Casimir bounds for Cu₇ as a ring of 7 with second-neighbour bonds

All 7 sites are Cu²⁺ (s = 1/2). H = Σ J Sᵢ·Sⱼ over 14 bonds (model values, cm⁻¹):
J = 40 on 1–3, 1–6, 2–4, 2–7, 3–5, 4–6, 5–7
J = 30 on 1–2, 1–7, 2–3, 3–4, 4–5, 5–6, 6–7
Bound E₀, the lowest of its 128 energies, by splitting H into solvable pieces.

Bounds are rounded outwards (lower ones down, upper ones up). Gaps, the slack and its shares come from the printed numbers.

If H is a sum of pieces, E₀ is at least the sum of their lowest eigenvalues. S(A) sums the spins on the sites A, so S(A)² = Σ s(s+1) + 2Σ Sᵢ·Sⱼ. Two such spins of sizes a and b, coupled to c (written a ⊗ b → c), have S(A)·S(B) = [c(c+1) − a(a+1) − b(b+1)]/2. Images are under the 14 symmetries generated by (2 7)(3 6)(4 5) and (1 2 3 4 5 6 7).

Minimizing each bond, E₀ ≥ −7×30×(1/2)×(1/2 + 1) − 7×40×(1/2)×(1/2 + 1) = −367.5. That would need S₁·S(2,3,6,7) = −4×0.75 = −3, below its minimum −1.5.

A star is a site with some of its neighbours. A linear program shares the couplings among stars:
  10 S₁·S(2,3,6,7) ≥ −10×(1/2)×(2 + 1) = −15 [7 images]
  5 S₁·S(2,3,6) ≥ −5×(1/2)×(3/2 + 1) = −6.25 [14 images]
Pairs in several pieces get their full J: 2×10 + 2×5 = 30 on 1–2; 2×10 + 4×5 = 40 on 1–3 (and pairs equivalent by symmetry). So E₀ ≥ −7×15 − 14×6.25 = −192.5. No weights do better: ⟨Sᵢ·Sⱼ⟩ = −0.25 on 1–2, 1–7, 2–3, 3–4, 4–5, 5–6, 6–7; −0.5 on 1–3, 1–6, 2–4, 2–7, 3–5, 4–6, 5–7 obeys all such inequalities at this energy. But it makes S(1,2,3)² = 2.25 + 2×(−2×0.25 − 0.5) = 0.25, below its minimum 0.75.

Adding triangles:
  12.5 S₁·S(3,6) ≥ −12.5×(1/2)×(1 + 1) = −12.5; likewise S₂·S(4,7), S₃·S(1,5), S₄·S(2,6), S₅·S(3,7), S₆·S(1,4) and S₇·S(2,5)
  7.5 S(1,2,3)² ≥ 7.5×(1/2)×(3/2) = 5.625; likewise S(1,2,7)², S(1,6,7)², S(2,3,4)², S(3,4,5)², S(4,5,6)² and S(5,6,7)²
Pairs in several pieces get their full J: 2×15 = 30 on 1–2; 15 + 2×12.5 = 40 on 1–3 (and pairs equivalent by symmetry). Subtract the squares' s(s+1) terms, 157.5×0.75 = 118.125. So E₀ ≥ −7×12.5 + 7×5.625 − 118.125 = −166.25. Bicliques such as S(1,4)·S(2,3,6) gain nothing.

S(A)², S(B)² and S(A)·S(B) commute, so mixed pieces are solvable too, bonded or not:
  (460/29) S(1…7)² ≥ (460/29)×(1/2)×(3/2) = 345/29
  −(160/29) S₁·S(2,4,5,7) + (40/29) S(2,4,5,7)² is least at 1/2 ⊗ 1 → 3/2: −(160/29)×(1/2) + (40/29)×2 = 0 [7 images]
  −(380/29) S₁·S(4,5) + (95/29) S(4,5)² is least at 1/2 ⊗ 1 → 3/2: −(380/29)×(1/2) + (95/29)×2 = 0 [7 images]
Pairs in several pieces get their full J: 920/29 + 190/29 + 80/29 − 2×160/29 = 30 on 1–2; 920/29 + 3×80/29 = 40 on 1–3; 920/29 + 2×80/29 − 2×160/29 − 2×380/29 = 0 on 1–4 (and pairs equivalent by symmetry). Subtract the squares' s(s+1) terms, (5670/29)×(3/4) = 8505/58. So E₀ ≥ 345/29 − 8505/58 = −7815/58.

Any state's mean energy bounds E₀ from above. A collinear state with 2, 3, 6 down frustrates 1–7, 2–3, 4–5, 5–7 and gives −6×10 − 4×7.5 + 3×7.5 + 10 = −57.5. In a coupled state Sᵢ acts as gᵢS(A) (projection theorem), with g = 1 at first. Joining A to B adds the energy K times the product S(A)·S(B), where K = Σ J gᵢgⱼ over the bonds between them:
  Align S(2,5) to 1: g = 1/2.
  Align S(3,6) to 1: g = 1/2.
  S(2,5) with S₇, 1 ⊗ 1/2 → 1/2: product (0.75 − 2 − 0.75)/2 = −1, K = 2×40×(1/2) = 40, energy −40; g scales by (2 − 1)/0.75 = 4/3 and −1/3.
  S₁ with S(3,6), 1/2 ⊗ 1 → 1/2: product (0.75 − 0.75 − 2)/2 = −1, K = 2×40×(1/2) = 40, energy −40; g scales by (0.75 − 1)/0.75 = −1/3 and 4/3.
  S(1,3,6) with S(2,5,7), 1/2 ⊗ 1/2 → 1: product (2 − 0.75 − 0.75)/2 = 0.25, K = 2×30×(−1/3)×(2/3) + 30×(−1/3)×(−1/3) + 2×30×(2/3)×(2/3) + 40×(2/3)×(2/3) = 310/9, energy 155/18; g scales by 1/2 and 1/2.
  S(1,2,3,5,6,7) with S₄, 1 ⊗ 1/2 → 1/2: product (0.75 − 2 − 0.75)/2 = −1, K = 2×40×(1/3) + 2×30×(1/3) = 140/3, energy −140/3.
So E₀ ≤ −2×40 + 155/18 − 140/3 = −2125/18, with S = 1/2.

method | certified E₀ | relative gap to −128.21
14 bonds | ≥ −367.50 | 187%
+ 77 stars | ≥ −192.50 | 50%
+ 7 triangles | ≥ −166.25 | 30%
+ 21 bicliques | ≥ −166.25 | 30%
15 pieces as above | ≥ −134.75 | 5.1%
SDP, ⟨O†O⟩ ≥ 0 for O linear in the spins (3 moments, <0.1 s) | ≥ −224.26 | 75%
SDP, O quadratic (15 moments, <0.1 s) | ≥ −137.06 | 6.9%
collinear | ≤ −57.50 | 55%
coupled | ≤ −118.05 | 7.9%
diagonalization (blocks ≤ 14, <0.1 s) | −128.22 to −128.21 | 0

Uncertified ⟨Sᵢ·Sⱼ⟩, averaged over images, in one of the degenerate ground states (coupled state in brackets): −0.086 (−0.075) on 1–2, −0.394 (−0.365) on 1–3. The last split's slack, −128.21 + 134.75 = 6.54, divides among its pieces by how far their means in that state (from unrounded correlations) exceed their minima:
piece | mean | minimum | share with images
−(160/29) S₁·S(2,4,5,7) + (40/29) S(2,4,5,7)² | 0.717 | 0 | 77%
−(380/29) S₁·S(4,5) + (95/29) S(4,5)² | 0.215 | 0 | 23%
(460/29) S(1…7)² | 345/29 | 345/29 | 0%

Diagonalization finds S = 1/2 for the ground state. It puts other total spins, led by 3/2, above −73.73, so at least 54.48 cm⁻¹ higher.